The best shape of cluster for the t–J–V model on the Cairo pentagonal lattice at n = 11/12

Spin-½ electrons move on an infinite two-dimensional lattice with sites A, B, C, D, E and F in each cell, and the operators c are projected so that no site is doubly occupied. Each cell's bonds, with the far end's cell offset in brackets, are of two types:
  α: A–C, A–E, B–D, B–E, B–F(1,0), D–A(1,0), B–C(0,1), F–A(0,1)
  β: C–D, E–F
Coordination numbers are 4 for A and B, and 3 for C, D, E and F.

  H = Σ_bonds [−t T_ij + V n_i n_j + J(S_i·S_j − (1/4) n_i n_j)],

with T_ij = Σ_σ (c†_iσ c_jσ + h.c.), n_i = n_i↑ + n_i↓ and S_i the spin at i. Here t = −1, V = 0.5 and J = 0.4. There are n = 11/12 electrons per site, or 11/2 per cell, and e is the ground-state energy per site.

Which of these clusters of eight sites gives the highest lower bound on e? Sites are named by position, so B10 is site B of cell (1,0).
  (a) B00 D00 C01 D01 A10 B10 C10 D10
  (b) B00 D00 C01 D01 A10 B10 E10 C11
  (c) A00 C00 D00 E00 F00 A01 C01 D01
  (d) A00 B00 D00 E00 C01 D01 E10 F10
  (e) B00 C00 D00 E00 F00 C01 D01 F10
  (f) A00 B00 C00 D00 E00 A01 C01 A10
  (g) B01 C01 D01 E01 F10 A11 E11 F11
  (h) A00 B00 C00 D00 E00 F00 A01 C01
  (i) B00 D00 A10 B10 E10 F10 A11 C11

Bounds are rounded outwards (lower ones down, upper ones up), and a tiny safety margin can shift even round values. Gaps come from the printed numbers.

Averaging a ground state over the lattice's symmetries keeps its energy and gives equivalent terms equal means. The equivalent sites are A ~ B and C ~ D ~ E ~ F. So if a cluster operator h has the same total coefficient, for each type of term, as one cell of H − μ Σ n_i, then 6e − 5.5μ = ⟨h⟩, which is at least the lowest level λ of h over all sectors of particle number and Sᶻ. Each bound has its own best μ, and a cluster's means refer to a mixture of the lowest states of h with the right density. A cell has eight α bonds and two β bonds, so with the sites numbered as listed, equal weights are:
cluster | bonds | shape | weight of a bond (α, β) | of a site (A, C)
(a) | α 12 13 25 57 68, β 34 78 | path | 8/5, 1 | 2/3, 4/5
(b) | α 12 13 25 57 67 68, β 34 | path | 4/3, 2 | 2/3, 4/5
(c) | α 12 14 56 67, β 23 45 78 | path | 2, 2/3 | 1, 2/3
(d) | α 14 23 24 25 28, β 56 78 | tree | 8/5, 1 | 1, 2/3
(e) | α 13 14 16 18, β 23 45 67 | tree | 2, 2/3 | 2, 4/7
(f) | α 13 15 24 25 27 48 67, β 34 | 5-ring, three dangling sites | 8/7, 2 | 1/2, 1
(g) | α 13 14 18 36 56 67, β 23 78 | 5-ring, three dangling sites | 4/3, 1 | 1, 2/3
(h) | α 13 15 24 25 28 67 78, β 34 56 | two 5-rings | 8/7, 1 | 2/3, 4/5
(i) | α 12 16 23 35 45 48 67 78, β 56 | two 5-rings | 1, 2 | 1/2, 1

Upper bounds come from trial states. Uncorrelated sites, filled at random, have energy 121/216. A Fermi sea with one fixed spin direction on each site in a doubled cell (a net spin of 0.07 per site, densities that differ by up to 0.56 on equivalent sites) gives e ≤ 0.3004. Separate strips holding 9/10 of the bonds, in matrix-product states of bond dimension 120, give e ≤ 0.1702. A gap is the distance from a lower bound to 0.1702, relative to the energy 121/216 − 0.1702 ≈ 0.3900 gained over the uncorrelated sites.

Each bound is at its best μ. N lists the particle numbers in one optimal mixture, with uncertified probabilities.
cluster | equal weights | optimized weights | gap | N | seconds
(a) | −0.0562 | 0.0177 | 39% | 7 (0.68), 8 (0.32) | 0.5
(b) | −0.0210 | 0.0101 | 41% | 7 (0.68), 8 (0.32) | 0.7
(c) | −0.0403 | 0.0136 | 40% | 7 (0.64), 8 (0.36) | 0.6
(d) | −0.0687 | 0.0682 | 26% | 7 (0.63), 8 (0.37) | 0.7
(e) | 0.0173 | 0.0694 | 26% | 7 (0.58), 8 (0.42) | 0.6
(f) | −0.0208 | 0.0738 | 25% | 7 (0.72), 8 (0.28) | 1
(g) | 0.0194 | 0.0774 | 24% | 7 (0.64), 8 (0.36) | 0.8
(h) | 0.0329 | 0.0765 | 24% | 7 (0.68), 8 (0.32) | 1
(i) | 0.0325 | 0.0768 | 24% | 7 (0.71), 8 (0.29) | 0.5

Cluster (g) is best after optimization, while with equal weights (h) is best. More bonds do not settle it: (h) has 9, against 8 in (g). Reweighting helps (d) most, by 0.1369.

The weights of (b), at μ = 4.14, round to
  h = 3.5 T_12 + 0.76 T_13 + 1.31 T_25 + 1.48 T_57 + 0.62 T_67 + 0.33 T_68 + 2 T_34 + 0.69 S_1·S_2 + 1.15 S_1·S_3 + 0.6 S_2·S_5 + 0.4 S_5·S_7 + 0.24 S_6·S_7 + 0.12 S_6·S_8 + 0.8 S_3·S_4 − 0.56 n_1 n_2 + 0.54 n_1 n_3 + 0.5 n_2 n_5 + 0.5 n_5 n_7 + 0.49 n_6 n_7 + 1.73 n_6 n_8 + 0.8 n_3 n_4 − 2.67 n_1 − 2.8 n_5 − 2.81 n_6 − 5.35 n_2 − 3.31 n_3 − 2.53 n_4 − 3.3 n_7 − 2.07 n_8.
With 0, 1, 2, … electrons the lowest levels are about 0.00, −8.05, −13.13, −17.62, −20.36, −21.90, −22.55, −22.709, −22.708. The proved minimum gives e ≥ [−22.7094 + 4.14 × 5.5]/6 = 0.0101.

For (g), at μ = 3.99, h is the sum over rows of the coefficient times the average of the operators.
operators | equal share | mean at equal shares (uncertified) | optimized coefficient, rounded
T_ij on α bonds, total 8:
  T_13, T_36 | 1/3 | −0.33 | 4.55
  T_14, T_56 | 1/3 | −0.09 | 1.53
  T_18, T_67 | 1/3 | −0.13 | 1.92
T_ij on β bonds, total 2:
  T_23 | 1/2 | −0.19 | 1.38
  T_78 | 1/2 | −0.08 | 0.62
S_i·S_j on α bonds, total 3.2:
  S_1·S_3, S_3·S_6 | 1/3 | −0.16 | 1.77
  S_1·S_4, S_5·S_6 | 1/3 | −0.47 | 0.65
  S_1·S_8, S_6·S_7 | 1/3 | −0.26 | 0.78
n_i n_j on α bonds, total 3.2:
  n_1 n_3, n_3 n_6 | 1/3 | 0.62 | −2.02
  n_1 n_4, n_5 n_6 | 1/3 | 0.88 | 3.31
  n_1 n_8, n_6 n_7 | 1/3 | 0.85 | 1.91
S_i·S_j on β bonds, total 0.8:
  S_2·S_3 | 1/2 | −0.28 | 0.68
  S_7·S_8 | 1/2 | −0.53 | 0.12
n_i n_j on β bonds, total 0.8:
  n_2 n_3 | 1/2 | 0.69 | 0.26
  n_7 n_8 | 1/2 | 0.91 | 0.54
n_i on C, D, E and F, total −15.96:
  n_2 | 1/6 | 0.97 | −1.1
  n_3 | 1/6 | 0.72 | −4.21
  n_4, n_5 | 1/3 | 0.98 | −4.63
  n_7, n_8 | 1/3 | 0.95 | −6.02
The terms that leave no choice add −7.98(n_1 + n_6)/2.
The levels are about 0.00, −7.61, −13.06, −16.93, −19.33, −20.31, −21.17, −21.482, −21.478. The proved minimum gives e ≥ [−21.4816 + 3.99 × 5.5]/6 ≥ 0.0772. A separate certificate, not shown, has less rounded coefficients, and its own minimum over all particle numbers gives 0.0774. Equal weights let ⟨S_1·S_3⟩ exceed ⟨S_1·S_4⟩ by 0.31, and the optimum brings both to about −0.29.

The gap 0.0928 of (g) splits among the terms of H by the difference of their uncertified means:
term | coefficient per site | mean in the bound | in the best trial state | part of the gap
T_ij on α bonds | 4/3 | −0.1699 | −0.1410 | 0.039
T_ij on β bonds | 1/3 | −0.1321 | −0.1014 | 0.010
S_i·S_j on α bonds | 8/15 | −0.2941 | −0.2073 | 0.046
n_i n_j on α bonds | 8/15 | 0.8188 | 0.8185 | −0.0002
S_i·S_j on β bonds | 2/15 | −0.3512 | −0.3734 | −0.003
n_i n_j on β bonds | 2/15 | 0.8625 | 0.8687 | 0.001

Two shapes can share H, each adding its own λ. Pairing (g) with (d) gives 0.0810, with (e) 0.0806 and with (i) 0.0788, and pairing it with (a), (b), (c), (f) or (h) gains nothing at this precision.

Result: 0.0810 ≤ e ≤ 0.1702, a gap of 23%. The lower bound comes from pairing (g) with (d), by a separate certificate that is not shown. The best mean-field energy found, 0.3004, is too high by 0.1302 to 0.2194.

With J and V set to zero, the optimized bounds become (a) −0.2811, (b) −0.2811, (c) −0.2811, (d) −0.2811, (e) −0.2811, (f) −0.2811, (g) −0.2811, (h) −0.2811 and (i) −0.2811, so now (a), (b), (c), (d), (e), (f), (g), (h) and (i) tie for best.